An electron in a nanocrystal of cubic symmetry with 48 facets

In nm, the crystal is cut out by 2x + y ≤ 5 and 2x + y + z ≤ 6, with their images under every permutation and sign change of x, y and z. Bound the lowest eigenvalue λ of the continuum −∇² with hard walls, and the confinement energy 38.1λ/m meV for an effective mass of m = 0.1 electron masses.

Bounds are rounded outwards (lower ones down, upper ones up). Gaps, percentages and energies in meV come from the printed bounds.

facet | copies | corners | area | distance from (0, 0, 0) | copies×area/distance
2x + y = 5 | 24 | (2, 1, −1), (5/3, 5/3, −1), (5/3, 5/3, 1), (2, 1, 1), (5/2, 0, 0) | 7√5/6 | √5 | 28
2x + y + z = 6 | 24 | (2, 1, 1), (5/3, 5/3, 1), (3/2, 3/2, 3/2), (5/3, 1, 5/3) | √6/6 | √6 | 4

The volume is 140/3 + 8 = 164/3, and a ball of that volume has a lower level (Faber–Krahn), so λ ≥ 1.780. A trial state that is constant on scaled copies of the surface gives λ ≤ π²Σ(area/distance)/(3×volume) ≈ π²×32.000/(3×54.667), at most 1.926.

The section at height z or −z has the area S = 50/3 − 2z² for 0 ≤ z ≤ 1, 22 − 8z + 2z²/3 for 1 ≤ z ≤ 3/2, −2 + 24z − 10z² for 3/2 ≤ z ≤ 5/3, 68 − 48z + 8z² for 5/3 ≤ z ≤ 2 and 100 − 80z + 16z² for 2 ≤ z ≤ 5/2. By Faber–Krahn in the plane it costs at least V = (2.4048255…)²π/S, so the lowest level of −f″ + Vf is a lower bound. With each slab's least V, integrate −f″ + Vf = 1.65f downwards from f(5/2) = 0:

down to z | largest S | V ≥ | −f′/f
2.4 | 0.1600 | 113 | 13.5
2.3 | 0.6400 | 28.3 | 7.11
2.2 | 1.440 | 12.6 | 4.84
2.1 | 2.560 | 7.09 | 3.64
2 | 4.000 | 4.54 | 2.89
1.9 | 5.680 | 3.19 | 2.36
1.8 | 7.520 | 2.41 | 1.97
1.7 | 9.520 | 1.90 | 1.67
1.6 | 10.80 | 1.68 | 1.43
1.5 | 11.50 | 1.57 | 1.25
1.4 | 12.11 | 1.50 | 1.09
1.3 | 12.73 | 1.42 | 0.966
1.2 | 13.36 | 1.35 | 0.853
1.1 | 14.01 | 1.29 | 0.753
1 | 14.67 | 1.23 | 0.661
0.9 | 15.05 | 1.20 | 0.578
0.8 | 15.39 | 1.18 | 0.502
0.7 | 15.69 | 1.15 | 0.430
0.6 | 15.95 | 1.13 | 0.362
0.5 | 16.17 | 1.12 | 0.298
0.4 | 16.35 | 1.11 | 0.237
0.3 | 16.49 | 1.10 | 0.178
0.2 | 16.59 | 1.09 | 0.120
0.1 | 16.65 | 1.09 | 0.063
0 | 16.667 | 1.09 | 0.0066

With no node and f still growing at the middle, λ ≥ 1.65. Among states even under x → −x, y → −y and z → −z, Liu's Crouzeix–Raviart bound (11541 faces) puts the first two levels above 1.73 and 5.34. Given the second, Lehmann–Goerisch turns each Ritz upper bound into a lower one, here with polynomials on 144 tetrahedra:

degree | functions | lower | upper | gap/upper | time
2 | 181 | 1.803 | 1.832 | 1.6% | 40 ms
3 | 618 | 1.8124 | 1.8147 | 0.13% | 0.1 s
4 | 1478 | 1.81312 | 1.81368 | 0.031% | 0.2 s
6 | 5043 | 1.813329 | 1.813420 | 0.0050% | 1.3 s

With 1.813329 ≤ λ ≤ 1.813420, the energy is 690.878 to 690.914 meV, of which Faber–Krahn proves 98% and the slices 91%. The lowest level that is odd under x → −x lies in [3.7022, 3.7039], by the same method, so it is 719.62 to 720.31 meV higher.